Bottom of the lowest band, from local energies, in a face-centred cubic lattice with space group Fd3̄

A particle in the infinite continuum has H = −∇² + V, where

V = 4 C₁
C₁ = cos(5x + 3y + z) + cos(5x + 3y − z) − cos(5x − 3y + z) + cos(5x − 3y − z) + cyclic

Lengths are in units of a/2π and energies of (2πħ/a)²/2m, for a cube of side a. Reciprocal vectors G = (h, j, l) have integer entries that are all even or all odd, and |G|² = h² + j² + l². Bound the least energy E₀, which is measured from V's mean. “+ cyclic” adds the two images, under x → y → z → x, of all the terms before it in its sum.

Bounds and percentage ranges are rounded outwards (lower limits down, upper ones up). Percentages come from the printed numbers.

Term by term V ≥ −(4×12) = −48, and subdividing the cell proves V ≥ v = −34. To improve on E₀ ≥ −34, write H = (∇ + ∇S)†·(∇ + ∇S) + ε, with S real and periodic. Here ε = V + ∇²S − |∇S|² is the local energy of exp(−S). The first term is nonnegative and annihilates exp(−S), so min ε ≤ E₀ ≤ max ε (Barta).

Build S from C₁. Each symmetrized wave C below has −∇²C = tC, so its coefficient in ∇Cᵢ·∇Cⱼ is that in CᵢCⱼ times (tᵢ + tⱼ − t)/2.

wave | t | size at most
C₁ | 35 | 12
C₂ = cos 4x sin 2y sin 2z + cyclic | 24 | 3
C₃ = sin 4x sin 4y cos 2z + cyclic | 36 | 3
C₄ = cos(6x + 2y) − cos(6x − 2y) + cyclic | 40 | 6
C₅ = cos 6x cos 2y cos 2z + cyclic | 44 | 3
C₆ = sin 6x sin 2y cos 4z + cyclic | 56 | 3
C₇ = sin 8x cos 2y sin 4z + cyclic | 84 | 3
C₈ = cos 8x cos 4y cos 4z + cyclic | 96 | 3
C₉ = cos(10x + 2z) − cos(10x − 2z) + cyclic | 104 | 6
C₁₀ = cos 8x sin 2y sin 6z + cyclic | 104 | 3
C₁₁ = sin 8x sin 4y cos 6z + cyclic | 116 | 3
C₁₂ = cos(10x + 6y) − cos(10x − 6y) + cyclic | 136 | 6
C₁₃ = cos 10x cos 6y cos 2z + cyclic | 140 | 3

C₁² = 6 − 4 C₂ + 4 C₃ + C₄ + 4 C₅ + 4 C₆ − 4 C₇ + 4 C₈ − C₉ − 4 C₁₀ − 4 C₁₁ + C₁₂ + 2 C₁₃, so |∇C₁|² = 210 − 92 C₂ + 68 C₃ + 15 C₄ + 52 C₅ + 28 C₆ + 28 C₇ − 52 C₈ + 17 C₉ + 68 C₁₀ + 92 C₁₁ − 33 C₁₂ − 70 C₁₃

For S = s₁C₁, ε has mean −210 s₁², and its terms include C₁ times 4 − 35 s₁.

The coefficient 4/35 would make ∇²S cancel V. Tuned for a term-by-term estimate, S = 0.093 C₁ gives
ε = −1.81629 + 0.745 C₁ + 0.795708 C₂ − 0.588132 C₃ − 0.129735 C₄ − 0.449748 C₅ − 0.242172 C₆ − 0.242172 C₇ + 0.449748 C₈ − 0.147033 C₉ − 0.588132 C₁₀ − 0.795708 C₁₁ + 0.285417 C₁₂ + 0.60543 C₁₃.
The waves add up to at most 26.584 in size, so E₀ ≥ −28.41.

Tuned for the true minimum, S = 0.096 C₁ gives
ε = −1.93536 + 0.64 C₁ + 0.847872 C₂ − 0.626688 C₃ − 0.13824 C₄ − 0.479232 C₅ − 0.258048 C₆ − 0.258048 C₇ + 0.479232 C₈ − 0.156672 C₉ − 0.626688 C₁₀ − 0.847872 C₁₁ + 0.304128 C₁₂ + 0.64512 C₁₃.
Subdivision proves −8.88 ≤ ε ≤ 5.5 everywhere.

Since min ε is concave in S, it can be maximized numerically, and then proved by subdivision. The listed waves join S in order of their terms' sizes in the last ε above. The shortfall is measured from the upper end of −2.79 ≤ E₀ ≤ −2.78, which Ritz's method and a Schur complement give in 445 fully symmetric functions (the ground state is positive, so it has that symmetry).

waves in S | rounded coefficient of C₁ | E₀ ≥ | relative shortfall | time
C₁ | 0.096 | −8.88 | 219% | 0.6 s
+ C₂, C₁₁ | 0.097 | −6.40 | 130% | 0.9 s
+ C₃, C₁₀, C₁₃ | 0.10 | −6.08 | 119% | 1.2 s
+ C₄, C₅, C₆, C₇, C₈, C₉, C₁₂ | 0.11 | −4.43 | 59% | 1.5 s

Add one wave to C₁ and optimize again, for six of the twelve others, leaving out one that converges poorly. C₂ with a rounded coefficient of 0.079 gives E₀ ≥ −7.58 (removing 21% of the shortfall), C₃ with −0.056 gives −7.40 (24%), C₁₀ with −0.017 gives −8.62 (4.3%), C₁₁ with −0.0076 gives −7.26 (27%) and C₁₃ with 0.011 gives −7.46 (23%).

Second-order perturbation theory gives −4²×6/35 ≈ −2.743, which is provably too high, by 1.3% to 1.7% of |E₀|.